Casimir bounds for Cr₁₁Mn as a ring of 12

Sites 1…11 are Cr³⁺ (s = 3/2); site 12 is Mn²⁺ (s = 5/2). H = Σ J Sᵢ·Sⱼ over 12 bonds (model values, cm⁻¹):
J = 12 on 1–2, 2–3, 3–4, 4–5, 5–6, 6–7, 7–8, 8–9, 9–10, 10–11
J = 10 on 1–12, 11–12
Bound E₀, the lowest of its 2.5×10⁷ energies, by splitting H into solvable pieces.

Bounds, including those in the coupled state's steps, are rounded outwards (lower ones down, upper ones up). Gaps, the slack and its shares come from the printed numbers.

If H is a sum of pieces, E₀ is at least the sum of their lowest eigenvalues. S(A) sums the spins on the sites A, so S(A)² = Σ s(s+1) + 2Σ Sᵢ·Sⱼ. Two such spins of sizes a and b, coupled to c (written a ⊗ b → c), have S(A)·S(B) = [c(c+1) − a(a+1) − b(b+1)]/2. Images are under (1 11)(2 10)(3 9)(4 8)(5 7).

Minimizing each bond, E₀ ≥ −10×12×(3/2)×(3/2 + 1) − 2×10×(3/2)×(5/2 + 1) = −555. That would need S₁·S(2,12) = −3.75 − 5.25 = −9, below its minimum −7.5.

A star is a site with some of its neighbours. A linear program shares the couplings among stars:
  10 S₁·S(2,12) ≥ −10×(3/2)×(4 + 1) = −75; likewise S₁₁·S(10,12)
  2 S₂·S(1,3) ≥ −2×(3/2)×(3 + 1) = −12; likewise S₁₀·S(9,11)
  10 S₃·S(2,4) ≥ −10×(3/2)×(3 + 1) = −60; likewise S₉·S(8,10)
  2 S₄·S(3,5) ≥ −2×(3/2)×(3 + 1) = −12; likewise S₈·S(7,9)
  10 S₅·S(4,6) ≥ −10×(3/2)×(3 + 1) = −60; likewise S₇·S(6,8)
  2 S₆·S(5,7) ≥ −2×(3/2)×(3 + 1) = −12
Pairs in several pieces get their full J: 10 + 2 = 12 on 1–2, 2–3, 3–4, 4–5, 5–6 (and pairs equivalent by symmetry). So E₀ ≥ −2×75 − 2×12 − 2×60 − 2×12 − 2×60 − 12 = −450.

Any state's mean energy bounds E₀ from above. A collinear state with 2, 4, 6, 8, 10, 12 down satisfies every bond and gives −2×37.5 − 10×27 = −345. In a coupled state Sᵢ acts as gᵢS(A) (projection theorem), with g = 1 at first. Joining A to B adds the energy K times the product S(A)·S(B), where K = Σ J gᵢgⱼ over the bonds between them:
  Align S(7,9) to 3: g = 1/2.
  Align S(10,12) to 4: g = 3/8 for s = 3/2 and 5/8 for s = 5/2.
  S(10,12) with S₁₁, 4 ⊗ 3/2 → 5/2: product (8.75 − 20 − 3.75)/2 = −7.5, K = 12×(3/8) + 10×(5/8) = 10.75, energy −80.625; g scales by (20 − 7.5)/8.75 = 10/7 and −3/7.
  S₂ with S(10,11,12), 3/2 ⊗ 5/2 → 4: product (20 − 3.75 − 8.75)/2 = 3.75, K = 0, energy 0; g scales by (3.75 + 3.75)/20 = 3/8 and 5/8.
  S₁ with S(2,10,11,12), 3/2 ⊗ 4 → 5/2: product (8.75 − 3.75 − 20)/2 = −7.5, K = 12×(3/8) + 10×(125/224) = 1129/112, energy < −75.60; g scales by (3.75 − 7.5)/8.75 = −3/7 and 10/7.
  S(1,2,10,11,12) with S₄, 5/2 ⊗ 3/2 → 4: product (20 − 8.75 − 3.75)/2 = 3.75, K = 0, energy 0; g scales by (8.75 + 3.75)/20 = 5/8 and 3/8.
  S(1,2,4,10,11,12) with S₃, 4 ⊗ 3/2 → 5/2: product (8.75 − 20 − 3.75)/2 = −7.5, K = 12×(75/224) + 12×(3/8) = 477/56, energy −7155/112; g scales by (20 − 7.5)/8.75 = 10/7 and −3/7.
  S(1,2,3,4,10,11,12) with S₆, 5/2 ⊗ 3/2 → 4: product (20 − 8.75 − 3.75)/2 = 3.75, K = 0, energy 0; g scales by (8.75 + 3.75)/20 = 5/8 and 3/8.
  S(1,2,3,4,6,10,11,12) with S₅, 4 ⊗ 3/2 → 5/2: product (8.75 − 20 − 3.75)/2 = −7.5, K = 12×(75/224) + 12×(3/8) = 477/56, energy −7155/112; g scales by (20 − 7.5)/8.75 = 10/7 and −3/7.
  S(1…6,10,11,12) with S₈, 5/2 ⊗ 3/2 → 4: product (20 − 8.75 − 3.75)/2 = 3.75, K = 0, energy 0; g scales by (8.75 + 3.75)/20 = 5/8 and 3/8.
  S(1…6,8,10,11,12) with S(7,9), 4 ⊗ 3 → 1: product (2 − 20 − 12)/2 = −15, K = 12×(75/224)×(1/2) + 2×12×(3/8)×(1/2) + 12×(1171875/4917248)×(1/2) > 7.9388, energy < −119.08.
So E₀ ≤ −80.625 − 75.60 − 2×7155/112 − 119.08 < −403.07, with S = 1.

method | certified E₀ | relative gap to −428.62
12 bonds | ≥ −555.00 | 29%
+ 12 stars | ≥ −450.00 | 5.0%
+ mixtures of S(A)², S(B)², S(A)·S(B) on pairs, ≤ 6 connected sites, stars or bicliques (0.5 s) | ≥ −450.00 | 5.0%
SDP, ⟨O†O⟩ ≥ 0 for O linear in the spins (36 moments, <0.1 s) | ≥ −564.57 | 32%
SDP, O quadratic (1167 moments, 4 s) | ≥ −431.78 | 0.74%
collinear | ≤ −345.00 | 20%
coupled | ≤ −403.07 | 6.0%
matrix-product state (80 multiplets kept, S = 1, 3 s) | ≤ −428.62 | 0

Uncertified ⟨Sᵢ·Sⱼ⟩, averaged over images, in the matrix-product state (coupled state in brackets): −2.69 (−2.81) on 1–2, −4.56 (−4.44) on 1–12, −2.88 (−2.15) on 2–3, −2.81 (−2.81) on 3–4, −2.84 (−2.66) on 4–5, −2.83 (−2.66) on 5–6. The last split's slack, −428.62 + 450 = 21.38, divides among its pieces by how far their means in that state (from unrounded correlations) exceed their minima:
piece | mean | minimum | share with images
10 S₅·S(4,6) | −56.78 | −60 | 30%
10 S₃·S(2,4) | −56.9 | −60 | 29%
10 S₁·S(2,12) | −72.5 | −75 | 23%
2 S₂·S(1,3) | −11.13 | −12 | 8%
2 S₄·S(3,5) | −11.32 | −12 | 6%
2 S₆·S(5,7) | −11.33 | −12 | 3%
Rounding makes the shares total 99%.